One qubit and two modes with transverse and longitudinal coupling

With Pauli matrices X, Y, Z and untruncated oscillators a and b, in units of a's quantum,
H = Z + a†a + 1.5b†b + 0.6X(a + a†) + 0.8Z(b + b†).
Bound the ground energy E from below, by sums of squares and by constraints on the ground state's moments.

Bounds are rounded outwards (lower ones down, upper ones up). Gaps and percentages come from the printed numbers, unless stated otherwise.

H is real and commutes with Z(−1)^(a†a). A Ritz state with up to 8 quanta gives E ≤ −1.51859709, which is S ≈ 0.519 below the uncoupled level at −1.000. Dropping the squares A†A with A = 0.6X + a and 1.5A†A with A = (8/15)Z + b leaves −59/75 + Z, so E ≥ −1.7867, a gap of 0.52 S.

Any other squares A†A may be dropped too, if what remains acts on the qubit alone. Letting A combine a, a†, b, b† and qubit operators of the same symmetry gives −1.5664, closing 82% of that gap. Further terms in A, the best pair first, with the runners-up in brackets:
iYb and iYb†: −1.5346, 94% closed (in their place, the pair with iYa would reach about −1.5346 and that with Xb −1.5409).
Xb and Xb†: −1.5224, 99% closed (in their place, the pair with Za would reach about −1.5277 and that with Xa −1.5319).
Za and Za†: −1.51918, 99.8% closed (in their place, the pair with Xa would reach about −1.52231 and that with iYa −1.52231).

Pruned and rounded, such a certificate is H = R + Σ Qᵢⱼvᵢ†vⱼ, with Q positive semidefinite and given by its lower triangle:
v = (X, iY, a, a†, Xb, Xb†, iYb, iYb†),
Q = [0.969; −0.435, 0.356; 0.376, −0.132, 0.932; 0.224, −0.132, 0, 0.068; −0.414, 0.061, −0.061, −0.065, 0.601; 0.234, −0.133, 0.065, 0.061, −0.085, 0.063; −0.478, 0.04, −0.061, −0.112, 0.065, −0.085, 0.765; −0.25, 0.14, −0.112, −0.061, 0.085, −0.065, 0.085, 0.071].
Expanding reproduces H's terms with oscillators, for example:
Xa: 0.376 + 0.224 = 0.6
Zb: 0.478 + 0.25 − 0.061 + 0.133 = 0.8
a†a: 0.932 + 0.068 = 1
b†b: 0.601 + 0.063 + 0.765 + 0.071 = 1.5
b: −0.414 + 0.234 + 0.04 + 0.14 = 0
iYa: 0.132 − 0.132 = 0
b²: −0.085 + 0.085 = 0
Xab: 0.065 − 0.065 = 0
Xb†a: −0.061 + 0.061 = 0
iYab: 0.112 − 0.112 = 0
What remains is R = −1.527, so E ≥ −1.527. This short version closes 97% of the first gap.

Allowing every A that is linear in the oscillators is the same as minimizing ⟨H⟩ over moments of degree 2 with all ⟨A†A⟩ ≥ 0, and gives −1.51918. An eigenstate also has ⟨[H, O]⟩ = 0, which that optimum violates. For example, with shares from unrounded bounds:
[H, Zb] = −0.8 − 1.5Zb − 1.2i(Yab + Ya†b) has the mean 0.0040. Imposed alone, it closes 1.4% of what is left.
[H, iYa] = −0.6Z + 2Xa − iYa − 1.2(Za² + Za†a) + 1.6(Xab + Xb†a) has the mean 0.0034. Imposed alone, it closes under 1% of what is left.
[H, Xa] = −0.6 − Xa + 2iYa + 1.6i(Yab + Yb†a) has the mean 0.0011. Imposed alone, it closes under 1% of what is left.
A ground state has ⟨O†[H, O]⟩ ≥ 0 as well, since O cannot lower its energy. The cases that limit the fourth moments are
O = a²: ⟨1.2Xa†²a + 2a†²a²⟩ ≤ 0.
O = ab: ⟨0.8Za†b†a + 0.6Xa†b†b + 2.5a†b†ab⟩ ≤ 0.
O = b²: ⟨1.6Zb†²b + 3b†²b²⟩ ≤ 0.

In the table O runs over the products whose commutator fits the degree, and ⟨Oᵢ†[H, Oⱼ]⟩ is a positive matrix.
constraints | moments | lower bound | gap/S | time
degree 2: squares | 17 | −1.51918 | 0.0011 | 20 ms
and [H, O] | 17 | −1.51904 | 8.5e-4 | 20 ms
and O†[H, O] | 17 | −1.51904 | 8.5e-4 | 20 ms
degree 4: squares alone | 75 | −1.51918 | 0.0011 | 50 ms
and O†[H, O] for O = a², ab, b² | 75 | −1.518619 | 4.2e-5 | 50 ms
and [H, O] | 75 | −1.518610 | 2.5e-5 | 50 ms
and O†[H, O] | 75 | −1.51859710 | 1.9e-8 | 70 ms
Squares of degree 4 alone gain nothing, as their quartic terms cannot cancel. The solver's residuals are bounded with the ground state's ‖aᵏψ‖ ≤ 0.6ᵏ and ‖bᵏψ‖ ≤ (8/15)ᵏ, which follow from taking those powers for O. Maximizing ⟨H⟩ under the last row's constraints gives E ≤ −1.5185967 with no trial state.

With ⟨H⟩ held below the Ritz bound, the sixth row encloses these moments of the equal mixture of ground states:
moment | first row's optimum (uncertified) | proved
⟨Z⟩ | −0.948 | [−0.9491, −0.9489]
⟨Xa⟩ | −0.168 | [−0.1664, −0.1662]
⟨Zb⟩ | −0.496 | [−0.4961, −0.4960]
⟨a²⟩ | 0.101 | [0.0997, 0.0998]
⟨a†a⟩ | 0.036 | [0.0352, 0.0353]
⟨b†b⟩ | 0.259 | [0.2588, 0.2590]